Lowest level of a decomino with free and hard walls

A · · · ·
B C · · ·
D E F G H
I J · · ·

In the union of these 10 unit squares, a particle has the energy ∫|∇ψ|² + ∮αψ², so that ∂ψ/∂n + αψ = 0 on the boundary. Here α = ∞ (hard, ψ = 0) along the right of A; and α = 0 (free, or Neumann) on every other wall. Bound the lowest eigenvalue λ, in the continuum. Where is the coarse lower bound's slack?

Bounds are rounded outwards (lower ones down, upper ones up). Gaps come from the printed bounds.

Along a straight run of squares, the energy per unit probability is at least the lowest level of an interval with the same length and end coefficients.

direction | runs | length | α at the ends | level ≥
along x | A | 1 | 0, ∞ | 2.4674
along x | BC, IJ | 2 | 0, 0 | 0
along x | DEFGH | 5 | 0, 0 | 0
along y | ABDI | 4 | 0, 0 | 0
along y | CEJ | 3 | 0, 0 | 0
along y | F, G, H | 1 | 0, 0 | 0

No square's two runs are cheaper than B's, so slicing gives only λ ≥ 0.

From above, try a piecewise bilinear ψ with these corner values:

 1  0  ·  ·  ·  ·
 3  0  6  ·  ·  ·
 6  7  9 15 18 19
 9 10 11 15 18 19
10 11 11  ·  ·  ·

Summed over A to J, ∫|∇ψ|² = (34 + 172 + 262 + 60 + 52 + 160 + 54 + 6 + 12 + 4)/6 = 136 and ∫ψ² = (52 + 658 + 1216 + 2334 + 3106 + 5704 + 9828 + 12324 + 3606 + 4162)/36 = 7165/6. So λ ≤ 816/7165 ≤ 0.1139.

Hersch's method gives each shared edge its own number p, and adds p∫ψ² over that edge to the energy on one side and −p∫ψ² on the other, which changes nothing in total. Each square then separates into intervals with these Robin coefficients at their ends (α at walls), and λ is at least the lowest square's level. The table gives each interval's two coefficients and its ground state, with rounded constants and coordinates measured within the square, and adds up the exact levels, each rounded down.

square | x ends: ground state | y ends: ground state | level ≥
A | (0, ∞): cos(πx/2) | (−1.42, 0): cosh(1.55(1−y)) | 2.4674 − 2.4122 = 0.0552
B | (0, −0.4): cosh(0.678x) | (−0.29, 1.42): sin(0.719(1−y) + 0.47) | −0.4595 + 0.5165 = 0.0570
C | (0.4, 0): cos(0.593(1−x)) | (−0.27, 0): cosh(0.544(1−y)) | 0.3519 − 0.2962 = 0.0557
D | (0, −0.08): cosh(0.287x) | (−0.11, 0.29): cos(0.374y + 0.29) | −0.0822 + 0.1396 = 0.0574
E | (0.08, −0.22): cosh(0.406x + 0.20) | (−0.02, 0.27): cos(0.475y + 0.042) | −0.1653 + 0.2255 = 0.0602
F | (0.22, −0.13): cos(0.244x − 0.73) | (0, 0): 1 | 0.0596
G | (0.13, −0.06): cos(0.247x − 0.49) | (0, 0): 1 | 0.0607
H | (0.06, 0): cos(0.243(1−x)) | (0, 0): 1 | 0.0588
I | (0, −0.04): cosh(0.201x) | (0, 0.11): cos(0.326y) | −0.0406 + 0.1060 = 0.0654
J | (0.04, 0): cos(0.199(1−x)) | (0, 0.02): cos(0.141y) | 0.0394 + 0.0198 = 0.0592

Hence λ ≥ 0.0552, set by A. Subdividing tightens this. Each row below uses the optimal p on its grid for the lower bound, and Rayleigh–Ritz with piecewise biquadratic functions for the upper one. Graded parts grow as 1:3:5:… from both ends.

parts per side | numbers p | functions | lower | upper | gap/upper | time
1 | 11 | 56 | 0.0597 | 0.0929 | 36% | 7 ms
2 equal | 62 | 192 | 0.0666 | 0.0885 | 25% | 20 ms
4 graded | 284 | 704 | 0.0743 | 0.0842 | 12% | 40 ms
8 graded | 1208 | 2688 | 0.0782 | 0.0825 | 5.2% | 0.1 s
16 graded | 4976 | 10496 | 0.0800 | 0.0819 | 2.3% | 0.6 s

With undivided squares, the best p makes all 10 levels equal, and their Lagrange multipliers act as probabilities. On the best trial state the 10 inequalities have a total slack of 0.0819 − 0.0597 ≈ 0.022. The shares, uncertified, are:

square | multiplier | trial probability | slack
H | 20.0% | 24.0% | 0.2%
G | 17.7% | 20.3% | 1.3%
F | 13.6% | 14.1% | 5.7%
J | 10.5% | 9.8% | 1.1%
I | 9.9% | 9.0% | 0.2%
E | 9.5% | 8.6% | 3.2%
D | 7.8% | 6.6% | 2.1%
C | 6.6% | 4.6% | 46.7%
B | 3.9% | 2.7% | 26.3%
A | 0.5% | 0.3% | 13.2%